⁴⁷V in the f7/2–p3/2–p1/2–f5/2 shell model with a contact force

⁴⁷V is modelled as three protons and four neutrons outside an inert ⁴⁰Ca core, in the finite basis of the orbits 0f7/2, 1p3/2, 1p1/2 and 0f5/2 at ε = 0, 2.1, 4 and 6.5 MeV. They interact only through the contact force −C b³ δ(r₁ − r₂), for oscillator orbitals of length b, with C = 60 MeV. Bound the ground-state energy E, the lowest of 483,887 levels.

Bounds are rounded outwards (lower ones down, upper ones up). Gaps come from the printed numbers, and each set of other percentages is rounded to sum to 100%, counting any unlisted rest.

Some diagonal elements of the interaction V, in MeV:
f7/2–f7/2, J = 0…7: −2.92, −1.53, −0.69, −0.72, −0.34, −0.69, −0.17, −1.19
f7/2–p3/2, J = 2…5: −0.56, −0.63, −0.05, −1.10 (T = 0) and −0.84, 0, −0.26, 0 (T = 1)
p3/2–p3/2, J = 0…3: −2.16, −1.30, −0.43, −1.30
Between J = 0 pairs in f7/2, p3/2, p1/2, f5/2, V ≈ [−2.92, −1.16, −0.82, −2.53; −1.16, −2.16, −1.53, −1.01; −0.82, −1.53, −1.08, −0.71; −2.53, −1.01, −0.71, −2.19].

Average over all determinants of protons (f7/2)³, neutrons (f7/2)⁴. Pair counts times means of the unrounded V, isospin 0 then 1, are 6.75·(−0.9728) + 14.25·(−0.4169) for f7/2–f7/2. With Σε = 0, this centroid gives E ≤ −12.50.

H is the sum over 21 pairs of V + (ε₁ + ε₂)/6, whose lowest eigenvalues, with their (J, T), are at least −5.480 (0, 1), −5.398 (1, 0), −1.942 (3, 0) and −1.776 (2, 1). So E ≥ 21·(−5.480) ≥ −115.08. By Sasaki's bound one pair state holds at most (7 − 1)/2 = 3 pairs, so filling the multiplets gives E ≥ 9·(−5.480) + 9·(−5.398) + 3·(−1.942) ≥ −103.73.

Minimizing ⟨H⟩ over two-body density matrices that obey necessary conditions gives a lower bound. Coupled to good angular momentum, the matrix has 195 entries, with ⟨T²⟩ ≥ 3/4. D, Q and G require ⟨O†O⟩ ≥ 0 for O = aa, a†a† and a†a, and T1 and T2 require ⟨O†O + OO†⟩ ≥ 0 for a†a†a† and a†a†a, in blocks labelled by the rank and isospin of O. Where a row's optimum clearly violates a block not yet imposed, one is named.
conditions | blocks, largest size | E ≥ | gap | violated eigenvalue | time
D | 14, 8 | −115.07 | 896% | G(1, 0): −1.2 | 80 ms
DQ | 28, 8 | −115.07 | 896% | G(1, 0): −1.2 | 0.2 s
DG | 30, 13 | −30.24 | 72% | T2(3/2, 1/2): −0.060 | 0.2 s
DQG | 44, 13 | −30.24 | 72% | T2(3/2, 1/2): −0.060 | 0.3 s
+T1 | 63, 61 | −30.24 | 72% | T2(3/2, 1/2): −0.060 | 3 s
+T2 | 84, 183 | −27.04 | 41% | – | 38 s
From above, Hartree–Fock (0.3 s) gives −17.34 and diagonalization (483,887 states, 59 s) gives −22.80. So −27.04 ≤ E ≤ −22.80 MeV, with the lower bound from the +T2 row, whose own certificate isn't printed. Gaps to that upper bound are shares of 10.30 MeV, the trial state's gain below the centroid.

In the trial state, the DQG certificate's squares make up its gap of 7.44 MeV (G 71%, D 29%). Of its 16 G blocks, these matter most. Listed, from unrounded values, are the lowest eigenvalue at the DQ optimum, the MeV lost if the block is dropped, its squares' value in the trial state, and the main transitions in its leading square.
block | eigenvalue | loss | value | transitions
(1, 0) | −1.17 | 12 | 0.78 | 37% f5/2→f7/2, 36% f5/2→f5/2, 11% p1/2→p3/2
(3, 0) | −1.17 | 3.8 | 0.98 | 36% f5/2→f5/2, 30% f7/2→f7/2, 15% f5/2→f7/2
(5, 0) | −1.17 | 2.8 | 0.60 | 35% f5/2→f7/2, 34% f7/2→f7/2, 26% f5/2→f5/2
(1, 1) | −0.23 | 2.6 | 1.14 | 44% f5/2→f7/2, 15% f7/2→f7/2, 11% p3/2→p3/2
(2, 0) | −0.97 | 1.7 | 0.39 | 30% p3/2→f7/2, 28% f5/2→p1/2, 16% p1/2→f5/2
(4, 0) | −0.97 | 0.82 | 0.36 | 47% f5/2→p3/2, 22% p1/2→f7/2, 12% p3/2→f5/2
(3, 1) | −0.23 | 0.21 | 0.68 | 21% f5/2→f7/2, 19% p1/2→f7/2, 16% p3/2→f7/2
(2, 1) | −0.19 | 0.12 | 0.26 | 26% f5/2→f7/2, 19% p3/2→f7/2, 18% p1/2→p3/2

The orbits' occupations (uncertified), and the number of pairs in the fullest J = 0 isotriplet, with I the total spin:
optimum | f7/2 | p3/2 | p1/2 | f5/2 | pairs | ⟨I²⟩
DQ | 3.74 | 1.29 | 0.53 | 1.44 | 21.00 | −383.5
DQG | 4.99 | 1.10 | 0.33 | 0.58 | 2.61 | 0.2
+T1 | 4.99 | 1.10 | 0.33 | 0.58 | 2.61 | 0.2
+T2 | 5.64 | 0.70 | 0.19 | 0.47 | 2.53 | 3.5
Hartree–Fock | 6.49 | 0.40 | 0.04 | 0.07 | 0.96 | 29.8
diagonalization | 6.13 | 0.40 | 0.10 | 0.37 | 2.27 | 15.8

With ⟨H⟩ ≤ −22.8 added, the last rung proves that the lowest state has, on average, 2.75 to 6.95 nucleons in f7/2, 0.00 to 3.36 in p3/2, 0.00 to 1.51 in p1/2 and 0.00 to 1.82 in f5/2.